A ladder of bounds on the lowest ¹Σ⁺, ³Σ⁺ and ³Π levels of OC¹²⁺ at R = 0.3 bohr

Two electrons move in the continuum around fixed nuclei: O and C are a distance R apart, where R = 0.3. In atomic units Ĥ = h₁ + h₂ + 1/r₁₂, with h = −∇²/2 − 8/r_O − 6/r_C. Energies omit the nuclear repulsion, 48/0.3 = 160. The point group is C∞v, of whose rotations about the z axis only multiples of 45° are used to sort the states. In each of the sectors ¹Σ⁺ (totally symmetric), ³Σ⁺ and ³Π (transforming like x), the levels are E₀ ≤ E₁ ≤ …, with each multiplet counted once. Enclose E₀.

Bounds are rounded outwards (lower ones and ρ down, upper ones up). Percentage gaps come from the printed numbers.

The simplest bound unites the centres. With the hydrogen-like g_A = −∇²/2 − 14/r_A, h = (4/7)g_O + (3/7)g_C, so dropping the repulsion and filling each g's shells gives at least −196 for singlets (1s²) and −122.5 for triplets (1s 2s). The states of h below −8 are counted by the eigenvalues above 1 of its Birman–Schwinger kernel. Expanding that in 1300 Sturmians, with a bound on the rest, shows that eigenvalue number 15 is at most 0.917, so there are only 14: 6×σ + 3×π + δ. Gaussian orbitals |i⟩ approximate those, and 3×σ + 2×π more, marked °, allow for correlation. Bounds on their residuals prove h ≥ Σ eᵢ|i⟩⟨i| − 8(1 − P), where P projects on all 21. These are the main ones used below, with their radius about the centre of charge, their mean inverse distance from each kind of centre (which shows where they sit) and their e:

orbital | √⟨r²⟩ | ⟨1/r_O⟩ | ⟨1/r_C⟩ | e
1σ | 0.220 | 7.35 | 4.58 | −54.274
2σ | 0.321 | 4.42 | 5.66 | −32.363
1π | 0.464 | 2.73 | 2.57 | −20.867
3σ | 0.638 | 2.36 | 1.95 | −17.653
4σ | 0.85 | 1.70 | 1.90 | −12.431
5σ | 0.74 | 1.77 | 1.80 | −11.620
2π | 0.78 | 1.60 | 1.62 | −11.118
3π | 1.1 | 1.32 | 1.27 | −9.798
4π° | 0.56 | 3.10 | 3.44 | −2.552

¹Σ⁺ has 9·10/2 (σ⊗σ) + 5·6/2 (π⊗π) + 1·2/2 (δ⊗δ) = 61 configurations. ³Σ⁺ has 9·8/2 (σ⊗σ) + 5·4/2 (π⊗π) = 46 configurations. ³Π has 9·5 (σ⊗π) + 5·1 (π⊗δ) = 50 configurations. Without repulsion a configuration has its bare energy, the sum of its e. A state with an electron outside P is only known to lie above −54.274 − 8 = −62.274, a ceiling on every bound from these orbitals. Bazley's projection restores part of the repulsion: by Cauchy–Schwarz, 1/r₁₂ is at least the operator that is (Q r₁₂ Q)⁻¹ on a set Q of configurations and 0 elsewhere, so that replacement lowers every level.

Alone in Q, a configuration is lifted by 1/⟨r₁₂⟩, which is less than its true ⟨1/r₁₂⟩, while the others stay at their bare energies. The lowest few are:

sector | configuration | bare | ⟨r₁₂⟩ | bare + 1/⟨r₁₂⟩ | ⟨1/r₁₂⟩
¹Σ⁺ | (1σ)² | −54.274 − 54.274 = −108.548 | 0.2751 | −104.91 | 4.85
¹Σ⁺ | 1σ 2σ | −54.274 − 32.363 = −86.637 | 0.3070 | −83.38 | 4.53
¹Σ⁺ | 1σ 3σ | −54.274 − 17.653 = −71.927 | 0.6139 | −70.30 | 2.25
¹Σ⁺ | 1σ 4σ | −54.274 − 12.431 = −66.705 | 0.8267 | −65.50 | 1.65
³Σ⁺ | 1σ 2σ | −54.274 − 32.363 = −86.637 | 0.4191 | −84.25 | 2.75
³Σ⁺ | 1σ 3σ | −54.274 − 17.653 = −71.927 | 0.6262 | −70.33 | 1.86
³Σ⁺ | 1σ 4σ | −54.274 − 12.431 = −66.705 | 0.8307 | −65.50 | 1.45
³Σ⁺ | 1σ 5σ | −54.274 − 11.620 = −65.894 | 0.7175 | −64.50 | 1.68
³Π | 1σ 1π | −54.274 − 20.867 = −75.141 | 0.4962 | −73.13 | 2.38
³Π | 1σ 2π | −54.274 − 11.118 = −65.392 | 0.7611 | −64.08 | 1.56
³Π | 1σ 3π | −54.274 − 9.798 = −64.072 | 1.021 | −63.09 | 1.23
³Π | 1σ 4π° | −54.274 − 2.552 = −56.826 | 0.5118 | −54.87 | 2.71

With Q made of all configurations of the lowest orbitals (5.5 s in all), each sector's first two levels are bounded as follows:

orbitals | size of Q in ¹Σ⁺ | E₀ ≥ | E₁ ≥ | size of Q in ³Σ⁺ | E₀ ≥ | E₁ ≥ | size of Q in ³Π | E₀ ≥ | E₁ ≥
1 | 1 | −104.913 | −86.637 | 0 | −86.637 | −71.927 | 0 | −75.141 | −65.392
2 | 3 | −104.774 | −83.308 | 1 | −84.251 | −71.927 | 0 | −75.141 | −65.392
4 | 4 | −104.748 | −83.307 | 1 | −84.251 | −71.927 | 2 | −73.125 | −65.392
5 | 7 | −104.658 | −83.300 | 3 | −84.211 | −70.327 | 3 | −73.101 | −65.392
7 | 16 | −104.635 | −83.171 | 10 | −84.169 | −70.312 | 5 | −73.100 | −65.392
14 | 28 | −104.601 | −83.161 | 18 | −84.157 | −70.255 | 21 | −73.018 | −64.067
17 | 39 | −104.539 | −82.853 | 27 | −84.087 | −70.245 | 32 | −73.002 | −63.949
21 | 61 | −104.199 | −82.636 | 46 | −83.969 | −70.124 | 50 | −72.865 | −63.938

For a normalized ψ of K symmetrized correlated Gaussians, λ = ⟨Ĥ⟩ is an upper bound and r = (Ĥ − λ)ψ is the residual. If λ < ρ ≤ E₁, then (Ĥ − E₀)(Ĥ − ρ) ≥ 0, which gives Temple's E₀ ≥ λ − ‖r‖²/(ρ − λ). Even with half its kinetic energy, h is certified to stay above −87. So with T the electrons' kinetic energy and any s > 0, Ĥ + c ≥ (T + s)/2 for c = 174 + s/2. Dividing the product by Ĥ + c discounts the residual's short wavelengths, and gives the weighted bound E₀ ≥ λ − μ(ρ + c)/(ρ − λ) for a certified μ ≥ 2⟨r|(T + s)⁻¹|r⟩. Both norms are rounded up far enough to cover the rounding of λ.

¹Σ⁺ has ρ = −82.64, s = 50 and c = 199:

K | λ | ‖r‖² | μ | Temple's bound | weighted bound | seconds
4 | −102.830 | 1510 | 1.81 | −177.7 | −113.262 | 0.09
8 | −103.569 | 1050 | 0.544 | −153.8 | −106.594 | 0.2
16 | −103.777 | 587 | 0.114 | −131.6 | −104.405 | 0.4
32 | −103.8180 | 287 | 0.0141 | −117.4 | −103.8955 | 0.9
64 | −103.82296 | 95.0 | 0.00138 | −108.31 | −103.83055 | 2.3
128 | −103.823441 | 35.4 | 9.22×10⁻⁵ | −105.50 | −103.823948 | 6.5
256 | −103.8234696 | 18.0 | 1.25×10⁻⁵ | −104.674 | −103.8235383 | 24

In the last row ρ − λ = 21.1834696, so the weighted bound subtracts 1.25×10⁻⁵·116.36/21.1834696 ≤ 0.0000687.

³Σ⁺ has ρ = −70.13, s = 50 and c = 199:

K | λ | ‖r‖² | μ | Temple's bound | weighted bound | seconds
4 | −82.219 | 1500 | 2.37 | −206.3 | −107.484 | 0.08
8 | −83.394 | 1260 | 1.02 | −178.4 | −93.305 | 0.2
16 | −83.819 | 673 | 0.201 | −133.0 | −85.712 | 0.4
32 | −83.897 | 267 | 0.0234 | −103.3 | −84.117 | 0.9
64 | −83.9071 | 107 | 0.00196 | −91.68 | −83.9255 | 2.3
128 | −83.90786 | 39.1 | 0.000178 | −86.75 | −83.90953 | 6.5
256 | −83.907926 | 17.7 | 2.64×10⁻⁵ | −85.20 | −83.908173 | 23

In the last row ρ − λ = 13.777926, so the weighted bound subtracts 2.64×10⁻⁵·128.87/13.777926 ≤ 0.000247.

³Π has ρ = −63.94, s = 50 and c = 199 (its Gaussians also reach ³Φ, which Bazley's bound puts above −62.274):

K | λ | ‖r‖² | μ | Temple's bound | weighted bound | seconds
4 | −71.919 | 944 | 1.46 | −190.3 | −96.633 | 0.1
8 | −72.592 | 531 | 0.356 | −134.0 | −78.150 | 0.3
16 | −72.766 | 277 | 0.0721 | −104.2 | −73.870 | 0.7
32 | −72.797 | 126 | 0.0106 | −87.1 | −72.959 | 1.5
64 | −72.8020 | 63.5 | 0.00146 | −79.97 | −72.8243 | 3.5
128 | −72.80252 | 27.1 | 0.000364 | −75.87 | −72.80807 | 9.4
256 | −72.80262 | 26.0 | 0.000105 | −75.74 | −72.80423 | 33

In the last row ρ − λ = 8.86262, so the weighted bound subtracts 0.000105·135.06/8.86262 ≤ 0.00161.

Here are the lower bounds together. In brackets is each one's gap to the best upper bound, relative to the ionization energy (the ion's ground energy, from a separate trial function, less this level's upper bound: −54.272 + 103.823 = 49.551 for ¹Σ⁺, −54.272 + 83.907 = 29.635 for ³Σ⁺, −54.272 + 72.802 = 18.530 for ³Π).

method | ¹Σ⁺ | ³Σ⁺ | ³Π
united centres | −196 (186%) | −122.5 (130%) | −122.5 (268%)
bare | −108.548 (9.5%) | −86.637 (9.2%) | −75.141 (13%)
Bazley, one configuration | −104.913 (2.2%) | −84.251 (1.2%) | −73.126 (1.7%)
Bazley, 21 orbitals | −104.199 (0.76%) | −83.969 (0.21%) | −72.865 (0.34%)
Temple | −104.674 (1.7%) | −85.20 (4.4%) | −75.74 (16%)
weighted | −103.8235383 (0.00014%) | −83.908173 (0.00083%) | −72.80423 (0.0087%)
E₀ ∈ | [−103.8235383, −103.8234696] | [−83.908173, −83.907926] | [−72.80423, −72.80262]

³Σ⁺ − ¹Σ⁺ is in [19.9152966, 19.9156123], and the first row whose bound on ³Σ⁺ proves that order is "bare". ³Π − ¹Σ⁺ is in [31.0192396, 31.0209183], and the first row whose bound on ³Π proves that order is "bare". Adding 160 for the centres puts ¹Σ⁺ above 56.176, at least 115.273 above separated ground-state O⁶⁺ + C⁶⁺ (at most −(8 − 5/16)² ≤ −59.097, by a screened 1s² trial function). Adding 160 for the centres puts ³Σ⁺ above 76.091, at least 126.091 above separated ground-state O⁷⁺ + C⁵⁺ (−32 − 18 = −50). The lowest triplet is ³Σ⁺, as the same methods give ³Π ≥ −72.80423, ³Δ ≥ −63.440 and at least −62.274 in every other sector. The last trial functions have these means, which are not bounds (Σ runs over the electrons, and equivalent centres are averaged):

state | kinetic energy | r₁₂ | 1/r₁₂ | Σ1/r_O | Σ1/r_C
¹Σ⁺ | 60.804 | 0.288 | 4.596 | 14.228 | 9.233
³Σ⁺ | 67.304 | 0.427 | 2.699 | 11.653 | 10.115
³Π | 46.679 | 0.515 | 2.292 | 9.924 | 7.064